12 repelling beads joined by 12 springs

Classical beads a to l move in three dimensions. Each of the springs ab, bc, bl, cd, ch, de, ef, fg, fi, gh, ij, ik has the energy r²/2, and each of the 66 pairs of beads adds 1/r, r being their distance. Springs can cross. Enclose the lowest energy E₀.

Bounds are rounded outwards (lower ones down, upper ones up), the best c down, and energies in other dimensions up. Unless stated otherwise, gaps come from the printed bounds.

For any w > 0, 1/r ≥ m(w) − wr²/2 with m = (3/2)w^(1/3), and equality at w = 1/r³. Giving each pair a weight w leaves Σ m(w) plus a quadratic form in the positions, with the matrix Ω = L − L(w), where L is the springs' graph Laplacian and L(w) that of the weights. So Ω ⪰ 0 proves E₀ ≥ Σ m(w).

Equal weights. The degrees are 1, 3, 3, 2, 2, 3, 2, 2, 3, 1, 1, 1, and det(λ − L) = λ(λ − 1)³(λ − 3)²(λ² − 5λ + 2)(λ⁴ − 10λ³ + 31λ² − 30λ + 4). Its lowest nonzero root, 0.15776, must cover the eigenvalue 12w of L(w), so w = 0.01314 (rounded down) and E₀ ≥ 23.36.

Paths. There are 12, 16, 15, 10, 5, 4, 4 pairs at graph distances D = 1, 2, 3, 4, 5, 6, 7. Try w = c/D³. By Cauchy–Schwarz a pair's r² is at most D times the sum of r² along a shortest path, so it loads each spring there by c/D², shared equally among such paths. The loads, divided by c, are
bc fi: 1 + 4/4 + 6/9 + 5/16 + 3/25 + 4/36 + 4/49 = 3.2919
cd ch ef fg: 1 + 3/4 + (9/2)/9 + 3/16 + (5/2)/25 + 2/36 + 2/49 = 2.6339
de gh: 1 + 2/4 + (7/2)/9 + 5/16 + (5/2)/25 + 2/36 + 2/49 = 2.3978
ab bl ij ik: 1 + 2/4 + 2/9 + 2/16 + 1/25 + 1/36 + 2/49 = 1.9558
Loads up to 1 keep Ω ⪰ 0, so c ≈ 0.3038. The unrounded c gives m ≈ 1.0083, 0.5042, 0.3361, 0.2521, 0.2017, 0.1681, 0.1440 and E₀ ≥ 29.98. Testing Ω directly allows c = 0.3997, for 32.85.

Free weights. E is convex in the Gram matrix of the beads, so its minimum in 11 dimensions is easy to find, and its unrounded distances give the best w, here rounded down.
pairs | D | r | w | m | r in 3D
ab bl ij ik | 1 | 1.238 | 0.526 | 1.21084 | 1.24
bc fi | 1 | 1.628 | 0.231 | 0.92037 | 1.63
cd ch ef fg | 1 | 1.423 | 0.346 | 1.05305 | 1.42
de gh | 1 | 1.374 | 0.385 | 1.09122 | 1.37
ac cl fj fk | 2 | 2.645 | 0.054 | 0.56696 | 2.65
al jk | 2 | 1.774 | 0.179 | 0.84536 | 1.77
bd bh ei gi | 2 | 2.868 | 0.0424 | 0.52305 | 2.87
ce cg df fh | 2 | 2.628 | 0.055 | 0.57044 | 2.63
dh eg | 2 | 1.833 | 0.162 | 0.81770 | 1.83
ad ah dl ej ek gj gk hl | 3 | 3.801 | 0.0182 | 0.39456 | 3.80
be bg di hi | 3 | 4.193 | 0.0135 | 0.35717 | 4.19
cf | 3 | 3.552 | 0.0223 | 0.42221 | 3.55
dg eh | 3 | 2.291 | 0.0831 | 0.65457 | 2.29
ae ag dj dk el gl hj hk | 4 | 5.117 | 0.00746 | 0.29309 | 5.12
bf ci | 4 | 5.181 | 0.00719 | 0.28951 | 5.18
af cj ck fl | 5 | 6.109 | 0.00438 | 0.24542 | 6.11
bi | 5 | 6.809 | 0.00316 | 0.22012 | 6.81
ai bj bk il | 6 | 7.724 | 0.00217 | 0.19420 | 7.72
aj ak jl kl | 7 | 8.628 | 0.00155 | 0.17359 | 8.54–8.72
Ω has the diagonal 0.18, 1.591, 1.821, 0.862, 0.862, 1.821, 0.862, 0.862, 1.591, 0.18, 0.18, 0.18, and exact elimination finds only the positive pivots 0.180, 0.343, 0.657, 0.465, 0.213, 0.324, 0.219, 0.005, 0.176, 0.0006, 0.0002. So E₀ ≥ 34.959. Weights of 14 digits (0.02 s) give 34.975208, and with the best of 150 descents in 3D,
34.975208 ≤ E₀ ≤ 34.975287.

Relative to the upper bound, the gap is 33% with equal weights, 14% with paths, 6.1% with the best c and 0.00023% with free weights. The relaxed optimum spans 4 dimensions (numerically), with Σx² = 104, 3.36, 1.57, 1.57 along its principal axes. The trial has Σx² = 104, 3.36, 3.15. Of the gap, from unrounded values, under 0.1% is the quadratic form Ω, and the tangents lose over 99.9%, led by the row of aj (over 99.9%). The best energies found in 1D (43.9351) and in 2D (34.9875) obey the same bound.